Raising a lower bound one Pauli string at a time: 10 electrons in 8 orbitals of the molecule N=C=C(O)F with its C3–O bond stretched to 2.60 Å

The molecule C₂H₂FNO (SMILES N=C=C(O)F, with its heavy atoms numbered from the left), with its C3–O bond stretched from 1.35 to 2.60 Å. Bond lengths in Å: C2–C3 1.31; O–H7 0.97. We keep 10 electrons in 8 localized RHF/6-31G* orbitals, and freeze the other 28. Filled in the mean field: 1 = σ(O–H7), 2 = sp(O), 3 = p(O), 4 = π(C2–C3), 5 = σ(C3–O). Empty: 6 = σ*(C3–O), 7 = π*(C2–C3), 8 = σ*(O–H7).

We keep only the states in which each of the orbital pairs (1, 8), (4, 7) and (5, 6) holds one up and one down electron. Orbitals 2 and 3 stay full. Each electron is then a qubit, which is 0 in the first orbital of its pair and 1 in the second. Qubits 1, 2 and 3 are the pairs' up electrons, and 4, 5 and 6 their down electrons. Leaving out states can only raise the energy, so a lower bound for these qubits is not one for the whole active space. In Pauli strings, with rounded coefficients in millihartree and without its constant or any very small terms, H is defined as the average of this sum and its image under the exchange of qubits 1 ↔ 4, 2 ↔ 5 and 3 ↔ 6:
−93 X1 − 1047 Z1 + 7 X2 − 423 Z2 + 101 X3 − 185 Z3 − 3 X1X2 − 2 Z1X2 − 113 X1X3 + 6 X1Z3 + 2 Y1Y3 − 26 Z1X3 + 179 X1X4 + 80 X1Z4 + 27 Z1Z4 − 3 X1X5 − 2 Z1X5 − 142 X1X6 + 5 X1Z6 − 41 Z1X6 + 4 Z1Z6 − 65 X2X3 + 19 X2Z3 + 11 Z2X3 − 2 Z2Z3 + 130 X2X5 − 44 X2Z5 + 12 Z2Z5 − 90 X2X6 + 23 X2Z6 + 10 Z2X6 + 203 X3X6 − 55 X3Z6 + 10 Z3Z6

E₀ is the lowest eigenvalue of this H. Its energy is linear in the moments, the expectation values of Pauli strings. As H is real, we can take the state to be real, so that strings with an odd number of Y's have moment zero. We also average the state over the exchange, so that a string and its image have the same moment. Minimizing ⟨H⟩ over all values of the moments that meet a chosen set of necessary conditions is a semidefinite program, and gives a lower bound (the moment or sum-of-squares hierarchy, or bootstrap).

The conditions that we impose are:
- Box bounds: every moment is within ±1.
- The square O†O has ⟨O†O⟩ ≥ 0 for every real combination O of the operators in a chosen basis, so that their moment matrix ⟨A†B⟩ is positive semidefinite. The basis can hold 1 and any string on one or two qubits, times i if it has an odd number of Y's. Products follow from X² = Y² = Z² = 1, XY = iZ, YZ = iX and ZX = iY. A moment enters the program when it first appears in H or in a condition, so a larger basis can bring new unknowns. So we test a candidate on the known part of its matrix, leaving out the operators whose products with it are new moments.

This H is small enough to diagonalize, so we do that first. To make a trial state, we take the main kets of the exact lowest state, and optimize and round their amplitudes. This trial state, which we don't normalize, gives an upper bound. Its kets give the qubits in order, with Z = 1 on 0 and Z = −1 on 1.
ψ = 100|000000⟩ − 44|001001⟩ − 15|010010⟩ − 8|100100⟩ + 7|011011⟩ + 5|001000⟩ + 5|000001⟩ + 4|001010⟩ + 4|010001⟩ + 4|101101⟩ + 3|001100⟩ + 3|100001⟩ + 2|010000⟩ + 2|000010⟩ − 2|011001⟩ − 2|001011⟩ + |110110⟩
Its energy is U ≈ −1736.266, and its correlation energy, counted from its first ket, is 132. By the gap we mean U minus the lower bound, and by a gain or loss a rise or fall of the lower bound. We also use E₀ to judge our progress and decide when to stop.

We start with these operators in the basis:
Basis: 1, X1, iY1, Z1, X2, iY2, Z2, X3, iY3, Z3, X4, iY4, Z4, X5, iY5, Z5, X6, iY6, Z6
The bound is then −1752.04.

At each step we look for single operators or small groups that would rule out the current minimizer, and shortlist them, mainly by cheap estimates that use ψ. We try each candidate by solving again, and keep the one that raises the bound most per operator. Those that we show or work through are picked afterwards: the winner, and a sample that favours large gains and violations. Choices are made before rounding, and ties or very near ties are broken arbitrarily. Gains, losses and computed bounds follow from the rounded gaps, so a very small gain or loss shows as zero. Moments, matrix entries, weights and other diagnostics are each rounded from unrounded values, so they can disagree in the last digits, or show as zero when small. Numbers are computed in floating point unless they are called proved. Proved bounds are rounded outwards, and the windows between them come from the printed numbers, as do percentages. By the minimizer we mean the optimal moments, taken near their analytic centre if they aren't unique.

The dual solution is a certificate: it writes ⟨H⟩ as the bound plus nonnegative terms, such as weighted squares. A term's slack is its value in ψ, so the slacks add up to the gap and show where the bound, or ψ, falls short. In a tight certificate, an operator's square can therefore have a large weight only if the operator nearly annihilates ψ. A certificate's split into squares isn't unique, so squares that we quote in different places can come from different splits.

Step 1. The gap is 15.77. We try 29 candidates, and show 12.
Terms with most slack, taking at most one from each block: the square of X3 + X6 − 0.51 Z3 + 0.73 + … with weight 19 has 8.2.
(a) The minimizer has ⟨Z3Z6⟩ = −0.21 (0.98 in ψ), ⟨X3X6⟩ = −0.77 and ⟨Y3Y6⟩ = 0.77. For O = Z3Z6 + 0.8 X3X6 − 0.8 Y3Y6,
⟨O†O⟩ = 2.28 − 1.6⟨Y3Y6⟩ + 1.6⟨X3X6⟩ + 1.28⟨Z3Z6⟩ = 2.28 − 1.23 − 1.23 − 0.27 = −0.45, against 1.2 in ψ.
Adding X3X6, Y3Y6 and Z3Z6 would bring in 12 new moments. They gain 9.20, and separately they gain 8.92, 6.89 and 4.12.
(b) The minimizer has ⟨Z3⟩ = 0.63. For O = X3 + X6 − iY3Z6 + 0.8 iY3,
⟨O†O⟩ = 3.64 + 2⟨X3X6⟩ + 2⟨Z3Z6⟩ − 3.2⟨Z3⟩ − 2⟨Y3Y6⟩ = 3.64 − 1.54 − 0.42 − 2.02 − 1.54 = −1.88, against 0.54 in ψ.
Adding iY3Z6 would bring in 4 new moments. It gains 8.29.
Gains from other candidates: X2X5 → 2.39; X2Z5 → 2.54; iZ2Y5 → 2.66; Z2Z5 → 1.43; Z3Z5 → 0.47; X3X6 → 8.92; iX3Y6 → 9.26; X3Z6 → 8.85; iY3X6 → 9.26; iZ3Y6 → 8.29.
We keep iX3Y6.

In tables, O combines the new operators, and perhaps some already in the basis, so that its square has a negative average at the minimizer.

Step 2. The gap is 6.51. We try 29 candidates, and show 10.
The off-diagonal moments that lower the minimizer's energy most, relative to ψ, are ⟨X2X6⟩ = 0.13 (0.07 in ψ; coefficient −90 in ⟨H⟩, counting every term with this moment), ⟨X1X4⟩ = −0.186 (−0.160 in ψ; coefficient 179 in ⟨H⟩), ⟨X2X5⟩ = −0.324 (−0.291 in ψ; coefficient 130 in ⟨H⟩) and ⟨Z1X6⟩ = 0.09 (0.05 in ψ; coefficient −41 in ⟨H⟩).
The minimizer has ⟨Z2Z5⟩ = 0.76 (0.99 in ψ), ⟨Z2⟩ = 0.938, ⟨X2X5⟩ = −0.32 and ⟨Y2Y5⟩ = 0.32. For O = X2 + 0.6 iY2 − 0.6 X2Z5 − 0.3 iY5,
⟨O†O⟩ = 1.81 − 2.4⟨Z2⟩ + 0.72⟨Z2Z5⟩ − 0.36⟨Y2Y5⟩ + 0.36⟨X2X5⟩ = 1.810 − 2.251 + 0.547 − 0.115 − 0.115 = −0.124, against 0.029 in ψ.
Adding X2Z5 would bring in 8 new moments. It gains 2.02.
Other candidates:
add | O | ⟨O†O⟩ | in ψ | gain
X1X4 | Z1 + Z4 − 0.4 X1X4 − 2 | −0.14 | 0.015 | 1.70
iY1Z4 | iY1 + 0.5 X1 − 0.5 iY1Z4 + 0.2 X4 | −0.034 | 0.0037 | 1.96
iZ1Y4 | iY4 + 0.5 X4 − 0.5 iZ1Y4 + 0.2 X1 | −0.034 | 0.0037 | 1.96
iX2Y5 | Z2 + Z5 + 0.6 iX2Y5 − 1.7 | −0.38 | 0.060 | 2.01
iY2X5 | Z2 + Z5 + 0.6 iY2X5 − 1.7 | −0.38 | 0.060 | 2.01
iY2Z5 | iY2 + 0.6 X2 − 0.6 iY2Z5 + 0.3 X5 | −0.13 | 0.029 | 2.09
Z2X5 | X5 + 0.6 iY5 − 0.6 Z2X5 − 0.3 iY2 | −0.13 | 0.029 | 2.02
iZ2Y5 | iY5 + 0.6 X5 − 0.6 iZ2Y5 + 0.3 X2 | −0.13 | 0.029 | 2.09
iZ3Y6 | X6 + iZ3Y6 + 0.4 Z5 − 0.3 Z2 − 0.2 Z6 − 0.1 X2 | −0.032 | 0.017 | 0.32
We keep iY2Z5.

Step 3. The gap is 4.42. We try 30 candidates, and show 6.
Terms with most slack: the square of X4 + 0.98 X1 + 0.81 iY4 − 0.87 + … with weight 75 has 2.1.
The minimizer has ⟨Z1Z4⟩ = 0.918 (1.00 in ψ), ⟨Z1⟩ = 0.979, ⟨X1X4⟩ = −0.19 and ⟨Y1Y4⟩ = 0.19. For O = Z1 + Z4 + 0.4 iX1Y4 − 1.9,
⟨O†O⟩ = 5.77 + 2⟨Z1Z4⟩ − 0.8⟨Y1Y4⟩ − 7.6⟨Z1⟩ + 0.8⟨X1X4⟩ = 5.770 + 1.836 − 0.152 − 7.440 − 0.152 = −0.138, against 0.019 in ψ.
Adding iX1Y4 would bring in 6 new moments. It gains 2.03.
Gains from other candidates: Z1X4 → 1.92; iZ1Y4 → 2.00; Z1Z4 → 0.98; iX2Y5 → 0.13; iZ3Y4 → 0.51.
We keep iX1Y4. The new certificate has iX1Y4 in the square of X4 + 0.91 iY4 + 0.13 iX1Y4 − 0.74 + …, with weight 118.

Step 4. The gap is 2.389. We try 29 candidates, and show 9.
Terms with most slack: the square of X4 + 0.97 X5 − 0.87 X3 + 0.87 iY4 + … with weight 85 has 1.0.
The minimizer has ⟨Z1Z2⟩ = 0.9250 (0.938 in ψ), ⟨Z1⟩ = 0.9831 and ⟨Z2⟩ = 0.9471. For O = Z4 + Z5 − Z4Z5 − 1,
⟨O†O⟩ = 4 + 4⟨Z1Z2⟩ − 4⟨Z2⟩ − 4⟨Z1⟩ = 4.000 + 3.700 − 3.788 − 3.932 = −0.020, against 0.0013 in ψ.
Adding Z4Z5 would bring in 9 new moments. It gains 0.011. The new minimizer satisfies this square mainly by moving ⟨Z1Z2⟩ from 0.9250 to 0.9302.
Other candidates:
add | O | ⟨O†O⟩ | in ψ | gain
X1X4 | Z1 + 0.8 Z4 + 0.75 iX1Y4 + 0.45 X1X4 − 1.7 | −0.0011 | 0.0070 | 0.043
iY1Z4 | iY1 + 0.58 X1 − 0.4 iY1Z4 − 0.17 iY4 − 0.03 X6 | −0.0012 | 0.0012 | 0.180
Z1X4 | X4 + 0.67 iY4 − 0.35 Z1X4 − 0.17 iY1 + 0.04 iY3 | −0.0014 | 0.0014 | 0.128
Z2Z3 | Z2 + Z3 − Z2Z3 − 1 | −0.049 | 0.068 | 0.039
iZ3Y5 | (no short one found with round coefficients and a sizeable violation) | – | – | 0.402
X3Z6 | iY6 + 0.74 X3Z6 + 0.67 X6 + 0.1 iY1 + 0.1 iY2Z5 − 0.14 | −0.0032 | 0.0081 | 0.356
Z3X6 | iY3 + 0.74 Z3X6 + 0.7 X3 + 0.1 iY5 + 0.08 iY4 − 0.14 | −0.0039 | 0.0053 | 0.285
Z5Z6 | Z5 + Z6 − Z5Z6 − 1 | −0.049 | 0.068 | 0.044
We keep iZ3Y5.

Step 5. The gap is 1.987. We try 29 candidates, and show 5.
add | O | ⟨O†O⟩ | in ψ | gain
Z1X4, iZ1Y4 | Z1X4 + iZ1Y4 − 0.96 iY4 − 0.94 X4 − 0.3 X1 | −0.019 | 0.0038 | 0.190
iY3X4 | Z4 + 0.3 Z3 − 0.27 Z6 + 0.16 iX1Y4 − 0.1 iY3X4 − 1 | −0.0045 | 0.0051 | 0.299
iZ3Y4 | X3 + 0.73 X6 + 0.67 iY3 − 0.13 Z6 + 0.08 iZ3Y4 + 0.08 iZ3Y5 | −0.00082 | 0.0031 | 0.302
iY3Z6 | X2 + iY2 − 0.8 iY3Z6 − 0.7 X3 + 0.4 X5 | −0.064 | 0.036 | 0.098
iZ3Y6 | X5 + iY5 − 0.8 iZ3Y6 − 0.7 X6 + 0.4 X2 | −0.064 | 0.036 | 0.097
We keep iZ3Y4.

Step 6. The gap is 1.685. We try 29 candidates, and show 9.
add | O | ⟨O†O⟩ | in ψ | gain
Z1Z3 | Z1 − 0.8 Z3 + 0.8 Z1Z3 + 0.2 iX1Y4 − 1 | −0.027 | 0.021 | 0.063
iY1Z4 | iY1 + 0.65 X1 − 0.37 iY1Z4 + 0.17 X4 − 0.07 X6 − 0.05 X3 | −0.0014 | 0.0012 | 0.103
iZ1Y4 | iY4 + 0.65 X4 − 0.37 iZ1Y4 + 0.17 X1 − 0.07 X3 − 0.05 X6 | −0.0014 | 0.0012 | 0.108
Z1Z4 | Z1 − 0.96 Z1Z4 + 0.94 Z4 + 0.3 iX1Y4 − 1 | −0.012 | 0.0038 | 0.112
iX1Y6 | Z1 + 0.3 Z6 + 0.23 iX3Y6 + 0.2 iX1Y4 − 0.08 iX1Y6 − 1.17 | −0.0022 | 0.0065 | 0.208
iY3X4 | Z4 + 0.2 Z3 − 0.2 Z6 + 0.16 iX1Y4 − 0.08 iY3X4 − 0.97 | −0.0020 | 0.0027 | 0.241
iY3Z6 | iY1 + 0.9 X1 − 0.9 iY3Z6 + 0.6 iY3 + 0.6 X6 | −0.12 | 0.042 | 0.131
iZ3Y6 | iY4 + 0.9 X4 − 0.9 iZ3Y6 + 0.6 X3 + 0.6 iY6 | −0.12 | 0.042 | 0.131
Y4Y6 | Z4 + 0.43 Z3 + 0.32 iX3Y6 + 0.2 iX1Y4 − 0.11 Y4Y6 − 1.3 | −0.0027 | 0.013 | 0.130
We keep iY3X4.

Step 7. The gap is 1.444. We try 29 candidates, and show 5.
Terms with most slack: the square of X5 + 0.89 iY5 − 0.66 X3 − 0.5 X6 + … with weight 128 has 0.59.
add | O | ⟨O†O⟩ | in ψ | gain
Y1Y4 | Y1Y4 − 0.9 iX1Y4 − 0.7 Z6 − 0.5 iX3Y6 + 0.3 Z4 | −0.024 | 0.017 | 0.028
iY3Z6 | iY1 + 0.9 X1 − 0.9 iY3Z6 + 0.6 iY3 + 0.6 X6 | −0.11 | 0.042 | 0.113
iZ3Y6 | iY4 + 0.9 X4 − 0.9 iZ3Y6 + 0.6 X3 + 0.6 iY6 | −0.11 | 0.042 | 0.112
iY4Z6 | X6 + 0.7 X3 + 0.7 iY6 − 0.7 iZ3Y4 + 0.7 iY4Z6 − 0.1 Z3 | −0.046 | 0.024 | 0.062
iY5Z6 | X6 + 0.7 X3 + 0.7 iY6 − 0.5 iZ3Y5 + 0.5 iY5Z6 − 0.1 Z3 | −0.010 | 0.017 | 0.028
We keep iY3Z6.

Step 8. The gap is 1.331. We try 29 candidates, and show 5.
add | O | ⟨O†O⟩ | in ψ | gain
Y1Y4 | Y1Y4 − 0.9 iX1Y4 − 0.7 Z3 − 0.54 iX3Y6 + 0.3 Z4 | −0.015 | 0.010 | 0.022
X2Z3, iY2Z3, iY4Z5 | iY2Z3 + 0.95 X2Z3 − 0.4 iY4 + 0.4 iY4Z5 − 0.3 iZ3Y5 | −0.0059 | 0.023 | 0.022
X2Z5 | (no short one found with round coefficients and a sizeable violation) | – | – | 0.095
Z3X4 | iY2 − iY2Z5 − 0.8 Z3X4 − 0.8 iZ3Y4 − 0.3 iY5 | −0.036 | 0.028 | 0.015
Y3Y6 | X1 + iY1 − 0.8 Y3Y6 + 0.5 iX3Y6 + 0.2 X4 + 0.6 | −0.039 | 0.010 | 0.013
We keep X2Z5. To see why X2Z5 and iY2Z5 go together, note that X2Z5|000000⟩ = −iY2Z5|000000⟩. So this ket of ψ is annihilated by X2Z5 + iY2Z5. Its square averages to 0.10 in ψ, against 1.0 for X2Z5 alone. The new certificate has X2Z5 in the square of iY5 + 0.8 X5 + 0.76 X2Z5 + 0.47 iY2Z5 + …, with weight 81, and its cross terms with X2Z5 supply 122 of the coefficient 130 of ⟨X2X5⟩ in ⟨H⟩.

With 8 operators added, the bound is −1737.502 and the gap is 1.236. We stop here, because little is left to gain in this way.

Putting every allowed operator into the basis would leave a gap of 0.895.

To see which of the first 7 choices still matter, we take each out of the final basis in turn:
operators | gain when added | loss if removed now
iX3Y6 | 9.26 | 0.733
iY2Z5 | 2.09 | 0.072
iX1Y4 | 2.03 | 1.84
iZ3Y5 | 0.402 | 0.383
iZ3Y4 | 0.302 | 0.315
iY3X4 | 0.241 | 0.216
iY3Z6 | 0.113 | 0.108

A cheaper search takes the candidate with the highest score per operator at each step, without trying the others. Let −v be the lowest eigenvalue that the candidate's block would have at the minimizer, and s the average in ψ of that eigenvector's square. From the same start, each score picks up to 8 operators, and stops sooner if it finds no candidate that fits. These are its picks, and the gap after each:
By the violation v: iX3Y6 → 6.51; iX2Y5 → 4.50; Z1Z4 → 3.51; iX1Y4 → 2.372; iY3X5 → 2.148; Y3Y6 → 2.130; iX5Y6 → 2.080; iZ3Y6 → 1.957.
By the relative violation v/(v + s): Z1Z5 → 15.59; X1Z4 → 13.53; Z2X5 → 11.01; Z1Z6 → 10.94; Z4Z5 → 10.90; iY3X6 → 2.392; Z2Z4 → 2.392; X3X6 → 2.321.
By their product v²/(v + s): iX3Y6 → 6.51; X2Z5 and iY2Z5 → 4.25; X1Z4 and iY1Z4 → 2.294; Z2Z4 → 2.211; iY3Z6 → 2.108; X3Z6 → 1.654.
The search above left 1.236 after 8 operators.

The sum-of-squares certificate for the conditions that we chose, rounded to rational numbers and verified in exact arithmetic, proves E₀ ≥ −1737.503. These are some of its main squares:
weight | operator | slack
272 | X4 + 0.97 iY4 + 0.52 Z4 − 0.62 + … | 0.38
183 | iY5 + 0.95 X5 + 0.33 X2Z5 − 0.18 X3 + … | 0.34
141 | iY1 + 0.99 X1 − 0.17 iY4 − 0.15 X6 + … | 0.13
114 | X3 + 0.75 X6 + 0.64 iY3 − 0.26 Z6 + … | 0.31
26 | iY2Z5 + 0.97 X2Z5 − 0.34 X5 − 0.14 X2 + … | 0.05
10 | Z4 + 0.2 iX3Y6 − 0.18 Z1 − 0.94 + … | 0.01
Note that X4|000000⟩ = −iY4|000000⟩. So this ket of ψ is annihilated by X4 + iY4. Its square averages to 0.029 in ψ, against 1.0 for X4 alone.
Note that iY5|000000⟩ = −X5|000000⟩. So this ket of ψ is annihilated by iY5 + X5. Its square averages to 0.10 in ψ, against 1.0 for iY5 alone.
Note that iY1|000000⟩ = −X1|000000⟩. So this ket of ψ is annihilated by iY1 + X1. Its square averages to 0.029 in ψ, against 1.0 for iY1 alone.

With the trial state, we have proved −1737.503 ≤ E₀ ≤ −1736.266, a window of 1.237, or 0.94% of ψ's correlation energy. Our earlier diagonalization gave E₀ ≈ −1737.161, so the lower bound is off by 0.342 and the upper by 0.895.